Proving the ground-state spin of a seven-site cluster with 11 bonds as a site energy varies

The seven sites have one orbital each, and the 11 bonds are 1–2–3–4–5, 6–7, 1–3, 1–5, 1–6, 2–5, 2–6 and 3–6. The Hamiltonian is H = −t Σ hᵢⱼ + U Σ nᵢ↑nᵢ↓, where hᵢⱼ = Σσ (c†ᵢσ cⱼσ + h.c.) hops along a bond. Here t = 1 and U = 4, so energies are in units of t.

Let H(λ) be this Hamiltonian with the energy of site 5 lowered by λ. E(S) is the finite model's lowest energy with six electrons and total spin S. Which spin is lowest at each point of 0 ≤ λ ≤ 1?

Lower bounds are rounded down, intervals where the spin is proved are rounded inwards, and those that contain a crossing outwards. Percentages come from the printed intervals.

Values on a grid prove nothing in between, but each E is a minimum of functions linear in λ, and so is concave. It therefore lies above the chord through any two lower bounds, between their points, and below the straight line ⟨H(λ)⟩ of any one trial state, whose slope is that state's occupation of the shifted sites, with a minus sign. The lower bounds below come from verified Cholesky factorizations (the numbers of multiplets are 490 for S = 0 and 588 for S = 1; 0.6 s in all), and the lines from the lowest state at each point, rounded upwards.

λ | E(0) ≥ | line above E(0) | E(1) ≥ | line above E(1) | other spins ≥
0 | −6.0631 | −6.063 − 0.8419λ | −6.0486 | −6.0485 − 0.9393λ | −5.1628
0.15 | −6.1914 | −6.061 − 0.8686λ | −6.1914 | −6.0467 − 0.9634λ | −5.2902
0.4 | −6.4138 | −6.0496 − 0.9104λ | −6.4372 | −6.0359 − 1.0029λ | −5.5079
1 | −6.9899 | −5.9756 − 1.0142λ | −7.0676 | −5.9682 − 1.0992λ | −6.0544

The lines above E(1) from λ = 0.4 and 1 meet at λ ≈ 0.7030114, at a height of −6.7410. The nearest rival chord, under E(0), is at −6.7047 there and clears both ends too, so S = 1 on that whole interval. Between λ = 0 and 0.15, the chord under E(1) minus the line −6.063 − 0.8419λ above E(0) goes from 0.0144 to −0.002115, which gives S = 0 from 0 up to 0.130. Between λ = 0.4 and 0.15, the chord under E(0) minus the line −6.0359 − 1.0029λ above E(1) goes from 0.02326 to −0.005065, which gives S = 1 from 0.4 down to 0.195. The points were chosen one at a time, each near the middle of a long stretch that was still open. Using every interval's chords and the lines from its two ends, they decide this much:

point added | proved | share of the range left open
0 and 1 | S = 0 on (0, 0.08); S = 1 on (0.56, 1) | 48%
0.4 | S = 0 on (0, 0.11); S = 1 on (0.22, 1) | 11%
0.15 | S = 0 on (0, 0.1486); S = 1 on (0.1526, 1) | 0.40%

The singlet and the triplet cross somewhere in 0.1486 ≤ λ ≤ 0.1526. At λ = 0.15 their lines' slopes are −0.8686 and −0.9634, so raising λ favours the triplet.